Two unequal rooms joined by one door

The hard box 0 < x < 7, 0 < y < 4 has a thin hard wall at x = 5, open for 0 < y < 2. Bound the lowest levels of the continuum −∇².

Bounds, including those on the lowest level's shift, are rounded outwards (lower ones down, upper ones up). Gaps, percentages and the shift come from the printed numbers.

Without the wall, the first levels are 65π²/784 = 0.8183 and 113π²/784 = 1.423. With the door shut, the first is 41π²/400 = 1.011634. At energy E, the mode sin qy with q = mπ/4 has κ = √(q² − E), and with unit value at the wall and zero at both ends, its slope drops there by D = κ(coth 5κ + coth 2κ).

Weinstein's method lowers the levels by relaxing ψ = 0 on the wall to the single condition ∫gψ dy = 0. Take g = 4 on (2, 2.25) and 1 on (2.25, 4), so that G = ∫g sin qy dy = [4 cos(2q) − 3 cos(9q/4) − cos(4q)]/q. At E = 0.971:

m | κ | D | G | G²/D ≤
1 | 0.5951i | −3.312 | 2.018 | −1.229
2 | 1.223 | 2.465 | −1.419 | 0.817
3 | 2.140 | 4.281 | −0.283 | 0.019
4 | 2.983 | 5.966 | 0.280 | 0.014
5 | 3.8013 | 7.603 | 0.890 | 0.105
6 | 4.608 | 9.216 | −0.817 | 0.073
7 | 5.409 | 10.82 | −0.353 | 0.012
8 | 6.205 | 12.41 | 0.477 | 0.019
9 | 7.000 | 14.00 | 0.558 | 0.023
10 | 7.792 | 15.58 | −0.783 | 0.040

The later terms add at most 0.083, for a total of at most −0.024. A negative total means that the constraint removes the one level below E, so λ₁ ≥ 0.971. From above, let ψ solve −∇²ψ = Eψ in each room. Across the door it is piecewise linear, with 0 at the ends and 1 at 1 and 1 at 1.5. Its transform is F = [sin(q) + 2 sin(3q/2) − 2 sin(2q)]/q². At E = 0.982:

m | κ | D | F | F²D ≤
1 | 0.60428i | −4.774 | 0.8995 | −3.862
2 | 1.2188 | 2.456 | 0.9784 | 2.352
3 | 2.1377 | 4.276 | 0.350 | 0.524
4 | 2.981 | 5.962 | −0.2026 | 0.245
5 | 3.800 | 7.600 | −0.2252 | 0.386
6 | 4.607 | 9.214 | 0.019 | 0.004
7 | 5.408 | 10.82 | 0.1039 | 0.117
9 | 6.999 | 14.00 | −0.063 | 0.056
10 | 7.791 | 15.58 | −0.007 | 0.001
11 | 8.582 | 17.16 | 0.047 | 0.038

The modes that the table skips have F = 0. The later terms add at most 0.060, for a total of at most −0.079. This has the sign of ∫|∇ψ|² − Eψ², so λ₁ ≤ 0.982. With several functions of each kind the sums become matrices, whose negative eigenvalues count the levels. The first row below starts afresh, with a constant g on each piece of wall and a single hat function in each door, and later rows subdivide these, most finely near the wall's tips.

functions g, ψ | λ₁ | λ₂ | λ₃ | λ₄ | λ₁'s gap/shift | time
1, 1 | 0.955 to 0.988 | 1.77 to 2.03 | 2.46 to 2.60 | 2.868 to 2.889 | 95% | 0.1 s
4, 3 | 0.9746 to 0.9791 | 1.919 to 1.955 | 2.528 to 2.551 | 2.875 to 2.881 | 13% | 0.1 s
7, 6 | 0.9762 to 0.9774 | 1.931 to 1.941 | 2.534 to 2.541 | 2.877 to 2.879 | 3.4% | 0.2 s
14, 13 | 0.97669 to 0.97680 | 1.934 to 1.936 | 2.536 to 2.538 | 2.878 to 2.879 | 0.32% | 0.2 s

The shift of λ₁ from the shut room is 0.03483 to 0.03495, and the table divides by the first. That is 18% of what removing the wall would give, with 50% of it open.